Weighted Anderson clusters for the spin-(1, ½, ½) Heisenberg three-leg ladder

Each cell n ∈ ℤ has spins aₙ, bₙ and cₙ of lengths 1, ½ and ½ (ħ = 1), and

H = Σₙ [aₙ·aₙ₊₁ + bₙ·bₙ₊₁ + cₙ·cₙ₊₁ + 1.5 (aₙ·bₙ + bₙ·cₙ)].

Bound the ground-state energy per cell, e, by sharing each coupling among its copies in a finite cluster, equally and then optimally.

Gaps and percentage ranges come from the printed, rounded bounds, and the ranges are rounded outwards (lower ends down, upper ends up).

If the translates of K add up to H, then e is at least K's lowest level. All bounds are verified and rounded outwards. On the consecutive sites b₁, c₁, a₂, b₂, c₂, a₃ (written b₁…a₃), equal shares give

K = a₂·a₃ + b₁·b₂ + c₁·c₂ + (3/2) a₂·b₂ + (3/4) (b₁·c₁ + b₂·c₂).

The sectors of K begin at −4.3503 for total spin 0 (6 multiplets), −3.888 for 1 (13), −2.577 for 2 (11), −0.802 for 3 (5) and 2.625 for 4 (1). So e ≥ −4.351.

The lowest multiplet has ⟨b₁·c₁⟩ = −0.39 and ⟨b₂·c₂⟩ = −0.29. To first order, moving part of a positive coupling to a copy with a higher mean raises the level. Optimizing and rounding gives

K = a₂·a₃ + b₁·b₂ + c₁·c₂ + 1.5 a₂·b₂ + 1.5 b₂·c₂.

The sectors of K begin at −4.311 for total spin 0, −3.935 for 1, −2.926 for 2, −1.123 for 3 and 2.625 for 4. So e ≥ −4.311.

Matrix-product states of bond dimension χ give e ≤ −3.057 (χ = 2), −3.362 (χ = 4), −3.457 (χ = 8), −3.483 (χ = 16), −3.495 (χ = 32) and −3.496 (χ = 48). For 9 of the 17 clusters tried, picked by their results, the table has the lower bound with equal shares, that level's total spin, and the bound with optimized shares. A gap is the distance to −3.496 as a fraction of |e| ≈ 3.496.

cluster | spins | states | equal shares | total spin | gap | optimized | gap | time
a₁…c₂ | 6 | 144 | −4.311 | 0 | 23% | −4.311 | 23% | 0.01 s
a₁…a₃ | 7 | 432 | −3.884 | 1 | 11% | −3.873 | 11% | 0.04 s
b₁…c₃ | 8 | 576 | −4.153 | 0 | 19% | −4.006 | 15% | 0.06 s
a₁…b₃ | 8 | 864 | −3.918 | ½ | 12% | −3.827 | 9.5% | 0.08 s
c₁…a₄ | 8 | 864 | −3.800 | ½ | 8.7% | −3.765 | 7.7% | 0.07 s
a₁…c₃ | 9 | 1728 | −3.727 | 1 | 6.6% | −3.668 | 4.9% | 0.2 s
a₁…a₄ | 10 | 5184 | −3.754 | 0 | 7.4% | −3.662 | 4.7% | 0.6 s
c₁…a₅ | 11 | 10368 | −3.714 | ½ | 6.2% | −3.636 | 4.0% | 1 s
a₁…b₄ | 11 | 10368 | −3.744 | ½ | 7.1% | −3.633 | 3.9% | 1 s

So −3.633 ≤ e ≤ −3.496. The lower bound comes from the row a₁…b₄, by a separate certificate that is not printed. Optimized, a₁…c₃ already beats the −3.714 of eleven spins with equal shares. On a₁…c₃ optimizing gains 0.059. With the rest kept equal, reweighting aₙ·aₙ₊₁, bₙ·bₙ₊₁ and cₙ·cₙ₊₁ alone recovers under 0.1% of the unrounded gain; aₙ·bₙ and bₙ·cₙ alone, over 99.9%.

On a₁…b₄, the rounded shares below, listed from left to right, prove e ≥ −3.634. This cluster's −3.633 in the table above uses the shares before rounding. At the optimum, some state of the lowest level gives all copies of a term one mean. The means are uncertified.

term | copies' means at equal shares | new shares | common mean at the optimum | trial state
aₙ·aₙ₊₁ | −1.47, −1.19, −1.45 | 0.31, 0.49, 0.2 | −1.322 | −1.238
bₙ·bₙ₊₁ | −0.30, −0.29, −0.28 | 0.29, 0.48, 0.23 | −0.275 | −0.255
cₙ·cₙ₊₁ | −0.42, −0.41 | 0.47, 0.53 | −0.409 | −0.357
aₙ·bₙ | −0.71, −0.65, −0.62, −0.89 | 0.06, 0.87, 0.54, 0.03 | −0.715 | −0.715
bₙ·cₙ | −0.42, −0.35, −0.42 | 0.07, 1, 0.43 | −0.369 | −0.382

The classical energy is −2.625, so fluctuations deepen it by 33.1 to 38.4%. Linear spin-wave theory gives −3.4286, above [−3.633, −3.496].

With coupling J on aₙ·bₙ and bₙ·cₙ, the cluster b₁…a₃ has these rounded best shares. The upper bounds use χ ≤ 16.

J | equal-share bound | shares of bₙ·cₙ | e ≥ | e ≤
0.375 | −3.553 | 0, 0.375 | −3.553 | −2.418
0.75 | −3.719 | 0, 0.75 | −3.716 | −2.719
2.25 | −5.220 | 0, 2.25 | −5.092 | −4.338
3 | −6.194 | 0, 3 | −5.945 | −5.229